Casimir inequalities for the spin-(½, 1, 1) Heisenberg AB₂ chain

Each cell n ∈ ℤ has spins aₙ, bₙ and cₙ of lengths ½, 1 and 1 (ħ = 1), and

H = Σₙ [aₙ·bₙ + aₙ·cₙ + bₙ·aₙ₊₁ + cₙ·aₙ₊₁].

Bound the ground-state energy per cell, e, in exact rationals by adding angular momenta.

Bounds and percentage ranges are rounded outwards (lower ends down, upper ends up), but a fraction's decimal after ≈ is rounded to the nearest. The gap and percentages come from the printed bounds.

Averaged over n, let x = ⟨aₙ·bₙ + aₙ·cₙ + bₙ·aₙ₊₁ + cₙ·aₙ₊₁⟩/4, so that e = 4x. A block here is two groups of spins, with one coupling inside each and one between them. The pairs in a group of total length A add up to [A(A + 1) − Σs(s + 1)]/2, and groups of lengths A ≥ B have a scalar product in [−B(A + 1), AB]. A block's lowest level, averaged over its images under the lattice's symmetries, is a linear inequality on the means, and a linear program combines these.

Single bonds give x ≥ −1, so e ≥ −4.

Blocks of three spins:
- a₁·(b₁ + c₁) ≥ −½×(2 + 1), so x ≥ −3/4 (the last optimum had −1).
Then e = 4x ≥ −3. An optimal point is x = −3/4.

Blocks of four spins:
- a₂·(b₁ + c₁ + b₂) ≥ −½×(3 + 1), so x ≥ −2/3 (was −3/4).
Then e = 4x ≥ −8/3 ≈ −2.6667. An optimal point is x = −2/3.

Blocks of five spins:
- a₂·(b₁ + c₁ + b₂ + c₂) ≥ −½×(4 + 1), so x ≥ −5/8 (was −2/3).
Then e = 4x ≥ −5/2 = −2.5. An optimal point is x = −5/8. Such blocks of six gain nothing in x alone.

All two-group blocks of up to six among seven consecutive spins (ordered a₁, b₁, c₁, a₂, …), with 9 unknowns, stay at −5/2.

From above, take products of blocks in which two groups at full length are coupled to their least total spin. The projection theorem gives the moments, and a bond between blocks has their product. Periods of 1, 2 and 3 cells were searched.
- Single spins, repeated every cell: point a₁ up and b₁, c₁ down. Then x = −1/2, so e ≤ −2.
- Pairs: nothing lower was found.
- Up to five spins, repeated every two cells: couple b₁ + c₁ + b₂ + c₂ (spin 4) with a₂ to total spin 7/2, pointing down, so that, for example, ⟨b₁·a₂⟩ = −5/8, ⟨bᶻ₁⟩ = −35/36 and ⟨aᶻ₂⟩ = 7/18; point a₁ up. Then x = (−4×35/72 − 4×5/8)/8 = −5/9, so e ≤ −20/9 ≈ −2.2222.

Numerically, locally translation-invariant density matrices on 8 spins certify e ≥ −2.486 (0.6 s for the best cluster tried), and a matrix-product state of bond dimension 32 certifies e ≤ −2.474 (0.5 s). The gap between the rational bounds −5/2 and −20/9 is 0.278, about 11% of |e| ≈ 2.474. By the numerical bounds, the rational lower bound's own error is 5 to 10% of that gap.

The matrix-product state has x = −0.619 (uncertified).